Freezing one spin at a time: a lower bound for a 12-site piece of the triangular lattice in the Hubbard model

The sites, with one orbital each, lie on a triangular grid:

   1
 2   3   4   5   6   7
       8   9      10
            11  12

The 17 nearest-neighbour bonds are 1–2–…–7, 8–9, 11–12, 1–3, 3–8, 4–8, 4–9, 5–9, 6–10, 7–10, 9–11 and 10–12. The Hamiltonian is H = −t Σ hᵢⱼ + Σ εᵢnᵢ + U Σ nᵢ↑nᵢ↓, where hᵢⱼ = Σσ (c†ᵢσ cⱼσ + h.c.) hops along a bond. Here t = 1 and U = 8, so energies are in units of t. The site energy εᵢ is −1 on site 9, and 0 elsewhere.

We bound E₀, the lowest energy of this finite lattice model with 12 electrons, from below using only 12×12 matrices.

Bounds are rounded outwards (lower ones down, upper ones up), unless marked “about”. Gaps and percentages come from the printed numbers.

The one-electron levels are −3.458, −2.328, −1.936, −1.193, −0.394, 0.149, 0.832, 1 (twice), 1.517, 1.819 and 1.993, so 12 free electrons close a shell below a gap of 0.683. Minimizing the one-body part and the interaction separately gives about −18.32. From above, the best determinant found, with Sᶻ = 1, gives −4.240 and a Lanczos vector of spin 0 over 853,776 determinants gives E₀ ≤ −5.416, a correlation energy of 1.176.

Every multiplet has a state with six electrons of each spin. Write H = H↑ + H↓, where H↑ has the up spins' one-body terms and half of the interaction. The down electrons don't move in H↑ (a Falicov–Kimball model), so its minimum is found by freezing them on six sites, raising those by 4, and filling the lowest six levels. H↓ has the same minimum. There are 924 patterns, in 672 symmetry classes, and all were bounded in interval arithmetic in 0.03 s. These are the lowest eight and the highest two. A bond is cut if just one of its ends holds a frozen electron.

frozen on | equivalent patterns | bonds cut | moving electrons there | energy ≥
{1, 4, 6, 8, 10, 11} | 2 | 13 | 0.55 | −3.8070
{1, 3, 4, 6, 10, 11} | 2 | 12 | 0.57 | −3.7543
{1, 4, 5, 8, 10, 11} | 2 | 13 | 0.51 | −3.7102
{1, 3, 5, 8, 10, 11} | 2 | 13 | 0.51 | −3.6822
{1, 4, 6, 7, 8, 11} | 2 | 12 | 0.54 | −3.6476
{1, 3, 6, 8, 10, 11} | 2 | 11 | 0.57 | −3.6449
{1, 4, 6, 7, 8, 12} | 2 | 12 | 0.52 | −3.6353
{1, 4, 7, 8, 10, 11} | 2 | 12 | 0.53 | −3.6333
{5, 6, 7, 9, 10, 12} | 1 | 5 | 0.38 | −1.3754
{6, 7, 9, 10, 11, 12} | 1 | 4 | 0.42 | −1.0378

With {1, 4, 6, 8, 10, 11} frozen, the filled levels are −2.402, −1.466, −0.740, −0.302, 0.371 and 0.731, and the next is 3.755. No pattern cuts more than its 13 bonds. Before rounding, the filled levels add up to the table's first energy, so E₀ ≥ 2×(−3.8070) = −7.6140. That closes 83% of the distance from −18.32 to the upper bound and leaves 187% of the correlation energy.

Nothing yet makes the frozen and the moving electrons share one density, as the two spins do at Sᶻ = 0 in any multiplet. Adding Σ wᵢ(nᵢ↑ − nᵢ↓) to H↑ and subtracting it from H↓ leaves H unchanged, and keeps the halves mirror images. A moving electron now pays wᵢ and a frozen one −wᵢ. The table gives mean densities per spin and site for the pattern above, each rounded on its own, and tuned values of w, with w₁ = 0.

equivalent sites | frozen | moving | trial state | w
1, 2 | 1/2 | 0.51 | 0.49 | 0
3 | 0 | 0.86 | 0.50 | −0.06
4 | 1 | 0.11 | 0.50 | −0.09
5 | 0 | 0.92 | 0.50 | 0.12
6 | 1 | 0.11 | 0.50 | 0.08
7 | 0 | 0.88 | 0.50 | 0.01
8 | 1 | 0.10 | 0.50 | 0.01
9 | 0 | 0.91 | 0.51 | 0.55
10 | 1 | 0.10 | 0.50 | 0.1
11 | 1 | 0.08 | 0.50 | 0.1
12 | 0 | 0.92 | 0.50 | 0.1

lowest patterns now | bonds cut | filled levels' sum ≥ | Σw over the pattern | energy ≥
{1, 3, 4, 6, 9, 12} | 13 | −2.7615 | 0.58 | −3.3415
{3, 4, 6, 9, 10, 11} | 12 | −2.6548 | 0.68 | −3.3348
{1, 3, 5, 7, 9, 12} | 13 | −2.6129 | 0.72 | −3.3329
{1, 4, 6, 8, 10, 11} | 13 | −3.1319 | 0.2 | −3.3319
{1, 4, 6, 9, 10, 11} | 12 | −2.5918 | 0.74 | −3.3318
{3, 4, 6, 9, 10, 12} | 12 | −2.6518 | 0.68 | −3.3318

So E₀ ≥ 2×(−3.3415) = −6.6830, and the gap shrinks by 42%, to 108% of the correlation energy. For other U and electron numbers N the same steps give:

U | N | a lowest pattern at w = 0 | bonds cut | E₀ ≥ | with tuned w | E₀ ≤ (determinant)
−4 | 12 | {1, 5, 7, 8, 9, 12} | 12 | −34.939 | −34.386 | −32.279
0.5 | 12 | {1, 2, 3, 4, 6, 10} | 8 | −17.100 | −16.833 | −16.759
2 | 12 | {1, 3, 4, 6, 10, 11} | 12 | −13.963 | −13.154 | −12.126
4 | 12 | {1, 3, 4, 6, 10, 11} | 12 | −10.939 | −10.021 | −7.308
16 | 12 | {1, 4, 6, 8, 10, 11} | 13 | −5.098 | −4.138 | −2.624
8 | 6 | {5, 11, 12} | 5 | −14.277 | −13.128 | −10.272
8 | 8 | {1, 2, 7, 8} | 7 | −14.005 | −13.061 | −9.523
8 | 10 | {1, 5, 7, 8, 11} | 12 | −11.816 | −10.866 | −7.594
8 | 14 | {3, 4, 6, 7, 8, 10, 11} | 9 | 3.760 | 4.872 | 8.238
8 | 16 | {3, 4, 5, 6, 7, 8, 10, 12} | 6 | 18.730 | 19.610 | 21.997
8 | 18 | {3, 4, 5, 6, 8, 9, 10, 11, 12} | 4 | 36.044 | 36.839 | 37.840